Bose–Hubbard model on the stacked triangular lattice at fixed chemical potential: moment bootstrap

Each site of the infinite stacked triangular lattice (triangular layers directly above one another) holds any number of bosons, n = b†b. A site has 6 in-plane bonds and 2 interlayer bonds.
H = −Σ_in-plane (b_i†b_j + h.c.) − 0.1 Σ_interlayer (b_i†b_j + h.c.) + 6 Σ n_i(n_i − 1) − 7 Σ n_i.
Bound e, the lowest energy per site over all particle numbers.

Bounds and proved ranges are rounded outwards (lower ends down, upper ends up). Gaps come from the rounded bounds.

For a first lower bound, dropping (b_i − b_j)†(b_i − b_j) ≥ 0 from every bond leaves 6n(n − 1) − 13.2n on each site. For n = 0, 1, 2, … this convex function starts 0, −13.2, −14.4, −3.6, 19.2, so e ≥ −14.4.

Trial states give the upper bounds −10.399 from a mean-field product with ⟨n⟩ = 1.41 and |⟨b⟩| = 1.07; −10.450 from a product of clusters of 4 sites.

The bootstrap works with the moments of a large periodic lattice's ground state, which stays a ground state when averaged over the space group, complex conjugation and the global phase. Let 1 be a neighbour of site 0 across an in-plane bond and 2 be a neighbour across an interlayer bond, and average over the choices. Then
e = −7⟨n⟩ + 6⟨b†²b²⟩ − 6⟨b₀†b₁⟩ − 0.2⟨b₀†b₂⟩.
Minimizing this under constraints that the ground state obeys gives a lower bound. For any operators O, the matrix ⟨O†O′⟩ is positive (positivity), and ⟨[H, O]⟩ = 0 (stationarity). As no O can lower the energy, the matrix G(O, O′) = ½⟨O†[H, O′] + O′†[H, O]⟩ is positive too (stability). For example,
G(b, b) = 7⟨n⟩ − 12⟨b†²b²⟩ + 6⟨b₀†b₁⟩ + 0.2⟨b₀†b₂⟩
G(b†, b†) = −7 + 17⟨n⟩ + 12⟨b†²b²⟩ − 6⟨b₀†b₁⟩ − 0.2⟨b₀†b₂⟩
G(n, n) = 6⟨b₀†b₁⟩ + 0.2⟨b₀†b₂⟩
G(b², b²) = 2⟨b†²b²⟩ − 24⟨b†³b³⟩ + 12⟨b₀†²b₀b₁⟩ + 0.4⟨b₀†²b₀b₂⟩
G(b†b², b†b²) = −5⟨b†²b²⟩ − 29⟨b†³b³⟩ − 12⟨b†⁴b⁴⟩ + 12⟨b₀†²b₀b₁⟩ + 0.4⟨b₀†²b₀b₂⟩ + 6⟨b₀†³b₀²b₁⟩ + 0.2⟨b₀†³b₀²b₂⟩
G(b†², b†²) = −4 + 136⟨n⟩ + 142⟨b†²b²⟩ + 24⟨b†³b³⟩ − 24⟨b₀†b₁⟩ − 0.8⟨b₀†b₂⟩ − 12⟨b₀†²b₀b₁⟩ − 0.4⟨b₀†²b₀b₂⟩
G(b, b†b²) = −5⟨b†²b²⟩ − 12⟨b†³b³⟩ + 6⟨b₀†²b₀b₁⟩ + 0.2⟨b₀†²b₀b₂⟩

The first rung is positivity for the operators 1, b₀², b₀³, and b, b† and n on site 0 and its 8 neighbours. Later rungs add stationarity and stability, which grow with the moments in use, and these groups of operators with their adjoints (not counting any that the first rung has):
hops (16 operators): b_i†b_j, n_j on bonds at site 0
cubics (82 operators): b_i, n_i b_i, n_i b_j, b_i†b_j² on the hops' bonds
pairs (33 operators): b_i², b_i b_j there
quartics (49 operators): b_i†²b_i², b_i†²b_i b_j, n_i n_j there
integers: ⟨O†(n₀ − m)(n₀ − m − 1)O′⟩ is positive, for m = 0…3 and O of degree 2 or less
Each dual certificate is checked in interval arithmetic. Its residual is controlled by a priori bounds ⟨b†ᵏbᵏ⟩ ≤ 2.1, 2.4, 1.9, 1.8, … for k = 1, 2, …, which follow from G(bᵏ, bᵏ) ≥ 0.

Each row keeps the earlier constraints. Where there was a choice, the first column shows the gap that each candidate would leave, and the best was taken. Gaps to −10.450 are relative to the size of the best trial state's hopping energy, which is 7.12.
gap if added | added | moments | largest matrix | e ≥ | gap | seconds (other candidates excluded)
– | first rung | 15 | 10 | −15.361 | 69% | 0.03
– | stationarity and stability | 27 | 10 | −15.361 | 69% | 0.03
hops 13%, cubics 16%, pairs 69%, quartics 45%, integers 55% | hops | 156 | 26 | −11.392 | 13% | 0.1
cubics 8.4%, pairs 9.4%, quartics 6.4%, integers 13% | quartics | 386 | 75 | −10.906 | 6.4% | 0.7
cubics 5.7%, pairs 6.4%, integers 6.1% | cubics | 1059 | 75 | −10.854 | 5.7% | 6
pairs 5.7%, integers 5.5% | integers | 1059 | 75 | −10.843 | 5.5% | 7
– | pairs | 1059 | 75 | −10.842 | 5.5% | 7
The last rung has 67 stationarity equations. Its gap is 9.8% without stability, 8.4%* without quartics, 7.5% without hops, 6.0% without cubics, 5.7% without integers, 5.6% without stationarity and still 5.5% without pairs. An asterisk means that the solver stalled short of the optimum, and the entry is the best that was certified with those constraints or some of them.

Some optimal moments of the first and last rungs follow. They are uncertified, and quantities at an optimum use their unrounded values. Extremizing a moment on the last rung, with the energy held below the best trial state's, proves a range for it. A dash marks a first-rung moment that isn't in e, or a range that wasn't calculated.
moment | first rung | last rung | proved range
⟨n⟩ | 1.60 | 1.43 | 1.27 to 1.53
⟨b†²b²⟩ | 0.96 | 1.08 | 0.75 to 1.30
⟨b₀†b₁⟩ | 1.60 | 1.19 | 0.97 to 1.28
⟨b₀†b₂⟩ | 1.600 | 1.085 | –
⟨n₀n₁⟩ | – | 1.967 | –
⟨b†³b³⟩ | – | 0.340 | –
At the last optimum, G(b, b†b²)² ≤ G(b, b) G(b†b², b†b²) reads 1.62² ≤ 4.34 × 2.97. The density is strictly between 1 and 2, which excludes a Mott insulator of integer filling. In all, −10.842 ≤ e ≤ −10.450. Fitted to the last rung's moments, the operator A ≈ b₀ + 0.9n₀b₀ − 0.26 Σ_in-plane b_j + 0.026 Σ_interlayer b_j + 0.045n₀ Σ_in-plane b_j − 0.008n₀ Σ_interlayer b_j − 0.11 Σ_in-plane n_j b_j − 0.017 Σ_interlayer n_j b_j has ⟨A†A⟩ = 0.00072 before rounding, against 1.4 for its first term alone, so its square is a nearly tight constraint.

With stationarity, stability, hops, quartics and cubics added, at other chemical potentials:
coefficient of Σ n | e ≥ | trial state's e | ⟨n⟩
−1 | −3.86 | −3.53 | 0.74 to 1.04
−4 | −6.96 | −6.60 | 1.00 to 1.30
−10 | −15.54 | −15.08 | 1.53 to 1.81
−13 | −20.99 | −20.51 | 1.80 to 2.07